Casimir inequalities for a spin-(1, ½, ½) Heisenberg strip with three sites, one square and one pendant spin per cell

Each cell n ∈ ℤ has spins aₙ, bₙ and cₙ of lengths 1, ½ and ½ (ħ = 1), and

H = Σₙ [aₙ·bₙ + aₙ·cₙ + cₙ·aₙ₊₂ + aₙ·aₙ₊₁].

Bound the ground-state energy per cell, e, in exact rationals by adding angular momenta.

Bounds and percentage ranges are rounded outwards (lower ends down, upper ends up). The gap and percentages come from the printed bounds.

Averaged over n, let x = ⟨aₙ·bₙ⟩, y = ⟨aₙ·cₙ + cₙ·aₙ₊₂⟩/2 and z = ⟨aₙ·aₙ₊₁⟩, so that e = x + 2y + z. A block here is two groups of spins, with one coupling inside each and one between them. The pairs in a group of total length A add up to [A(A + 1) − Σs(s + 1)]/2, and groups of lengths A ≥ B have a scalar product in [−B(A + 1), AB]. A block's lowest level, averaged over its images under the lattice's symmetries, is a linear inequality on the means, and a linear program combines these.

Single bonds give x ≥ −1, y ≥ −1 and z ≥ −2, so e ≥ −1 − 2 − 2 = −5.

Blocks of three spins:
- c₁·(a₁ + a₃) ≥ −½×(2 + 1), so y ≥ −3/4 (the last optimum had −1).
- a₂·(a₁ + a₃) ≥ −1×(2 + 1), so z ≥ −3/2 (was −2).
Then e = x + 2y + z ≥ −1 − 3/2 − 3/2 = −4. An optimal point is x = −1, y = −3/4, z = −3/2.

Blocks of four spins:
- a₂·(a₁ + b₂ + a₃) ≥ −1×(5/2 + 1), so x + 2z ≥ −7/2 (was −4).
Then e = (1/2)x + (1/2)(x + 2z) + 2y ≥ −1/2 − 7/4 − 3/2 = −15/4 = −3.75. An optimal point is x = −1, y = −3/4, z = −5/4.

Blocks of five spins:
- a₃·(c₁ + a₂ + b₃ + c₃) ≥ −1×(5/2 + 1), so x + 2y + z ≥ −7/2 (was −15/4).
Then e = (x + 2y + z) ≥ −7/2 = −3.5. An optimal point is x = −3/4, y = −3/4, z = −5/4. Such blocks of six gain nothing in x, y and z alone.

All two-group blocks of up to six among nine consecutive spins (ordered a₁, b₁, c₁, a₂, …), with 18 unknowns, stay at −7/2.

From above, take products of blocks in which two groups at full length are coupled to their least total spin. The projection theorem gives the moments, and a bond between blocks has their product. Periods of 1, 2 and 3 cells were searched.
- Single spins, repeated every two cells: point a₁, b₂, c₂ up and b₁, c₁, a₂ down. Then x = −1/2, y = −1/2 and z = −1, so e ≤ −5/2 = −2.5.
- Pairs: nothing lower was found.
- Up to five spins: nothing lower was found.

Numerically, locally translation-invariant density matrices on 9 spins certify e ≥ −3.236 (0.7 s for the best cluster tried), and a matrix-product state of bond dimension 32 certifies e ≤ −3.116 (1 s). The gap between the rational bounds −7/2 and −5/2 is 1.00, about 32% of |e| ≈ 3.116. By the numerical bounds, the rational lower bound's own error is 26 to 39% of that gap.

The matrix-product state has x = −0.738, y = −0.639 and z = −1.100 (uncertified).

With coupling J on the z bonds, e = x + 2y + Jz. Other blocks then matter too:
- a₃·(c₁ + a₂ + b₃ + c₃ + a₄) ≥ −1×(7/2 + 1), so x + 2y + 2z ≥ −9/2.

J | optimal x, y, z | e ≥
0 to 2 | −1, −3/4, −1 | −5/2 − J
2 to 4 | −1/2, −1/2, −3/2 | −3/2 − (3/2)J